Ground-state bootstrap of two coupled Kerr oscillators with two-photon driving

Bosonic modes a and b have, with no cut-off on the number of quanta,
  H = a†²a² − a†a + 0.25(a†² + a²) + b†²b² − b†b + 0.25(b†² + b²) − 0.5(a†b†a + a†ab) − (a†b + b†a).
Bound its lowest eigenvalue E₀ on both sides.

Bounds, including derived ones, are rounded outwards (lower ones down, upper ones up). Widths and growth factors come from the printed numbers.

Means are taken in a ground state, averaged over complex conjugation, so they are real. The equations of motion are
  [a, H] = 2a†a² − 0.5b†a − 0.5ab + 0.5a† − a − b
  [b, H] = 2b†b² − 0.5a†a − a + 0.5b† − b
Stationarity, ⟨[O, H]⟩ = 0, gives
  O = a: 2⟨a†a²⟩ − 0.5⟨ab⟩ − 0.5⟨b†a⟩ − 0.5⟨a⟩ − ⟨b⟩ = 0
  O = b: 2⟨b†b²⟩ − 0.5⟨a†a⟩ − ⟨a⟩ − 0.5⟨b⟩ = 0
  O = a²: 4⟨a†a³⟩ − ⟨a²b⟩ − ⟨b†a²⟩ + ⟨a†a⟩ − 2⟨ab⟩ + 0.5 = 0
  O = a†b: −2⟨a†b†a²⟩ + 2⟨b†²ab⟩ − 0.5⟨a†a²⟩ + 0.5⟨b†ab⟩ + 0.5⟨b†²a⟩ − ⟨a†a⟩ + ⟨b†b⟩ = 0
  O = ab: 2⟨a†a²b⟩ + 2⟨b†ab²⟩ − 0.5⟨a†a²⟩ − 0.5⟨ab²⟩ − 0.5⟨b†ab⟩ − ⟨a²⟩ − 2⟨ab⟩ + ⟨b†a⟩ − ⟨b²⟩ − 0.5⟨a⟩ = 0
No operator lowers the ground energy, so ⟨O†[H, O]⟩ ≥ 0:
  O = a: −2⟨a†²a²⟩ + ⟨a†ab⟩ − 0.5⟨a²⟩ + ⟨a†a⟩ + ⟨b†a⟩ ≥ 0
  O = a†: 2⟨a†²a²⟩ − ⟨a†ab⟩ + 0.5⟨a²⟩ + 3⟨a†a⟩ − ⟨b†a⟩ − ⟨b⟩ − 1 ≥ 0
  O = b: −2⟨b†²b²⟩ + 0.5⟨a†ab⟩ + ⟨b†a⟩ − 0.5⟨b²⟩ + ⟨b†b⟩ ≥ 0
  O = b†: 2⟨b†²b²⟩ − 0.5⟨a†ab⟩ − ⟨b†a⟩ + 0.5⟨b²⟩ + 3⟨b†b⟩ − 1 ≥ 0
  O = a†a: −⟨a²⟩ + ⟨b†a⟩ ≥ 0
  O = a†b: 2⟨a†²b†a²b⟩ − 2⟨a†b†²ab²⟩ + 0.5⟨a†²a²b⟩ − ⟨a†b†ab²⟩ + ⟨a†b†a²⟩ + 0.5⟨b†a²b⟩ − 0.5⟨a†ab²⟩ + 4⟨a†b†ab⟩ − ⟨b†²ab⟩ − 2⟨b†²b²⟩ + ⟨a†ab⟩ − ⟨b†b²⟩ + ⟨b†a⟩ − 0.5⟨b²⟩ ≥ 0

By themselves, squares O†O with O above degree 2 add nothing, since their leading terms can't cancel. They count in the rows that impose both ⟨O†O⟩ ≥ 0 and ⟨O†[H, O]⟩ ≥ 0. The table has the least and greatest ⟨H⟩ that the constraints allow, for all O up to a degree, from exactly checked semidefinite duals. The width between them is relative to 1.20, the best upper bound's gain over the best coherent state, whose energy is about −3.414.

constraints | free moments | lower | upper | width | seconds
squares only | 37 | −4.741 | none | — | 0.03
both, degree 2 | 52 | −4.719 | −0.845 | 3.2 | 0.1
both, degree 3 | 121 | −4.623 | −4.070 | 0.46 | 2
both, degree 4 | 229 | −4.61039702 | −4.516 | 0.079 | 24

A trial state with 30 oscillator states a mode gives E₀ ≤ −4.61039668. With constraints left out at degree 3, each bound's distance from the opposite end of the best interval, [−4.61039702, −4.61039668], grows by the factor in brackets:

restriction | lower | upper
O above degree 2 only annihilates | −4.687 (×6.1) | −1.240 (×6.2)
O above degree 2 has at most one creation operator | −4.659 (×3.9) | −1.589 (×5.6)
no O above degree 2 mixes modes | −4.665 (×4.3) | −1.983 (×4.9)
⟨O†[H, O]⟩ ≥ 0 only to degree 2, stationarity kept | −4.640 (×2.3) | −1.634 (×5.5)
⟨O†O⟩ only to degree 2 | −4.683 (×5.8) | −3.120 (×2.8)

With ⟨H⟩ at most the trial state's energy, the constraints bound other means, beside uncertified values.

mean of | certified at degree 3 | an optimum with squares only
a†a | [1.756, 1.827] | 1.81
b†b | [1.571, 1.621] | 1.62
a†²a² | [1.86, 2.05] | 1.99
a† + a | [0.99, 1.19] | 0.95
a†² + a² | [−1.44, −1.05] | −1.51
a†b + b†a | [2.93, 3.05] | 3.00
a†b† + ab | [−1.09, −0.63] | −1.16
a†b†ab | [2.50, 2.68] | 2.69

The best coherent state, rounded to a = 0.2 + 1.2i and b = 0.4 + 1.1i, gives E₀ ≤ −3.399. On the Fock states |1, 2⟩, |1, 3⟩, |2, 1⟩, |2, 2⟩, |3, 1⟩,
  H = [−1, −0.5√3, −2, 0, 0; −0.5√3, 2, 0, −√6, 0; −2, 0, −1, −√2, 0; 0, −√6, −√2, 0, −√6; 0, 0, 0, −√6, 2],
and the vector (0.83, 0.49, 1, 0.9, 0.37) gives E₀ ≤ −3.92. The ratio ⟨a†²a²⟩/⟨a†a⟩² is in [0.55, 0.67], so the number distribution is narrower than Poisson's. The covariance of a†a and b†b is negative, in [−0.47, −0.07].